Entropy of a three-state model with exclusions up to second neighbours on the square lattice

Each site of the infinite square lattice is in one of the states a, b, c. Nearest neighbours may not form the pairs bb or cc, and diagonal neighbours may not form the pair bb, in either order. All allowed configurations have weight 1. Bound κ = lim Z^(1/N), where Z sums these weights on a rectangle of N sites with free boundaries. The entropy per site is ln κ.

Bounds are rounded outwards (lower ones down, upper ones up), and the gaps between them come from the printed numbers.

Let λₙ and μₙ be the growth factors of Z per row on an open strip and on a cylinder, with rows of n sites. Building Z column by column instead uses a matrix S that is symmetric, because the weights are mirror symmetric. Rayleigh's principle for S, with half of a strip as trial vector, gives κ^(n−m) ≥ λₙ/λₘ for odd m < n, and tr Sⁿ gives κⁿ ≤ μₙ for even n (Calkin–Wilf).

Each growth factor is the top eigenvalue of a transfer matrix T. Rows equivalent under spatial symmetry form one class, as do those joined by a slash, which continue alike. Entry (i, j) sums the weights of all rows of class j that can follow one of class i. Rows that are forbidden, or that nothing can follow, are left out.

Strip of 1, on a, b, c: T = [1 1 1; 1 0 1; 1 1 0] has the characteristic factor x² − 2x − 1, so λ₁ = 1 + √2 ≈ 2.4142.
Strip of 2, on aa, ab, ac, bc: T = [1 2 2 2; 1 0 2 0; 1 2 1 1; 1 0 1 0] has the characteristic factor x³ − 4x² − 2x + 1, so λ₂ ≈ 4.4027. Closing it changes nothing, so μ₂ = λ₂.
Strip of 3, on aaa, aab, aac, aba/bab, abc, aca, acb, bac, bcb, cac, cbc: T = [1 2 2 2 2 1 2 2 1 1 1; 1 1 2 0 0 1 1 1 0 1 0; 1 2 1 2 1 1 2 1 1 0 0; 1 0 2 0 0 1 0 0 0 1 0; 1 0 1 0 0 1 0 0 0 0 0; 1 2 2 2 2 0 0 2 0 1 1; 1 1 2 0 0 0 0 1 0 1 0; 1 1 1 0 0 1 1 1 0 0 0; 1 0 2 0 0 0 0 0 0 1 0; 1 2 0 2 0 1 2 0 1 0 0; 1 0 0 0 0 1 0 0 0 0 0] maps (35, 21, 26, 15, 10, 27, 16, 16, 12, 20, 7) to (309, 187, 230, 134, 88, 238, 144, 141, 107, 178, 62), so 88/10 ≤ λ₃ ≤ 144/16. Numerically, λ₃ ≈ 8.8668.
Cylinder of 3, on aaa, aab, aac, abc: T = [1 3 3 6; 1 0 3 0; 1 3 2 4; 1 0 2 0] has the characteristic factor x⁴ − 3x³ − 27x² − 7x + 6, so μ₃ ≈ 6.9890.
Cylinder of 4, on aaaa, aaab, aaac, aabc, abab, abac, abcb, acac, acbc, bcbc: T = [1 4 4 8 2 4 4 2 4 2; 1 1 4 2 0 1 0 2 1 0; 1 4 3 6 2 3 3 1 2 1; 1 1 3 1 0 1 0 1 0 0; 1 0 4 0 0 0 0 2 0 0; 1 1 3 2 0 1 0 1 1 0; 1 0 3 0 0 0 0 1 0 0; 1 4 2 4 2 2 2 1 2 1; 1 1 2 0 0 1 0 1 0 0; 1 0 2 0 0 0 0 1 0 0] maps (52, 25, 40, 18, 19, 20, 14, 32, 14, 11) to (772, 371, 591, 267, 276, 299, 204, 481, 209, 164), so 276/19 ≤ μ₄ ≤ 481/32. Numerically, μ₄ ≈ 14.831.

Each eigenvalue lies between a Rayleigh quotient and the largest ratio (Tv)ᵢ/vᵢ of a positive vector (Collatz–Wielandt), and what follows uses those enclosures unrounded, or the exact values. The table takes the best m, and gives the least gap so far in ln κ over the entropy, Δ ≈ 0.668 per site.
n | m | κ ≥ | κ ≤ | gap/Δ | time
2 | 1 | 1.8236 | 2.0983 | 21% | <0.01 s
3 | 1 | 1.9164 | – | 14% | <0.01 s
4 | 3 | 1.9217 | 1.9625 | 3.1% | <0.01 s
5 | 3 | 1.9433 | – | 1.5% | <0.01 s
6 | 5 | 1.9435 | 1.9521 | 0.66% | 0.01 s
7 | 5 | 1.9488 | – | 0.25% | <0.01 s
8 | 7 | 1.9489 | 1.9509 | 0.15% | 0.09 s
9 | 7 | 1.95020 | – | 0.054% | 0.07 s
10 | 9 | 1.95021 | 1.95068 | 0.036% | 1 s
11 | 9 | 1.95053 | – | 0.012% | 0.9 s
12 | 11 | 1.95053 | 1.95065 | 0.0092% | 11 s

Parity matters here: λ₃/λ₂ = 2.014 exceeds κ and μ₃^(1/3) = 1.912 is below κ.

Altogether 0.668101 ≤ ln κ ≤ 0.668163. With activities exp(∓0.02) for state a, μ₁₂ gives κ ≤ 1.92516 and κ ≤ 1.97656. By convexity, with κ ≥ 1.95053, its share ρ of the sites obeys 0.6546 ≤ ρ ≤ 0.6629.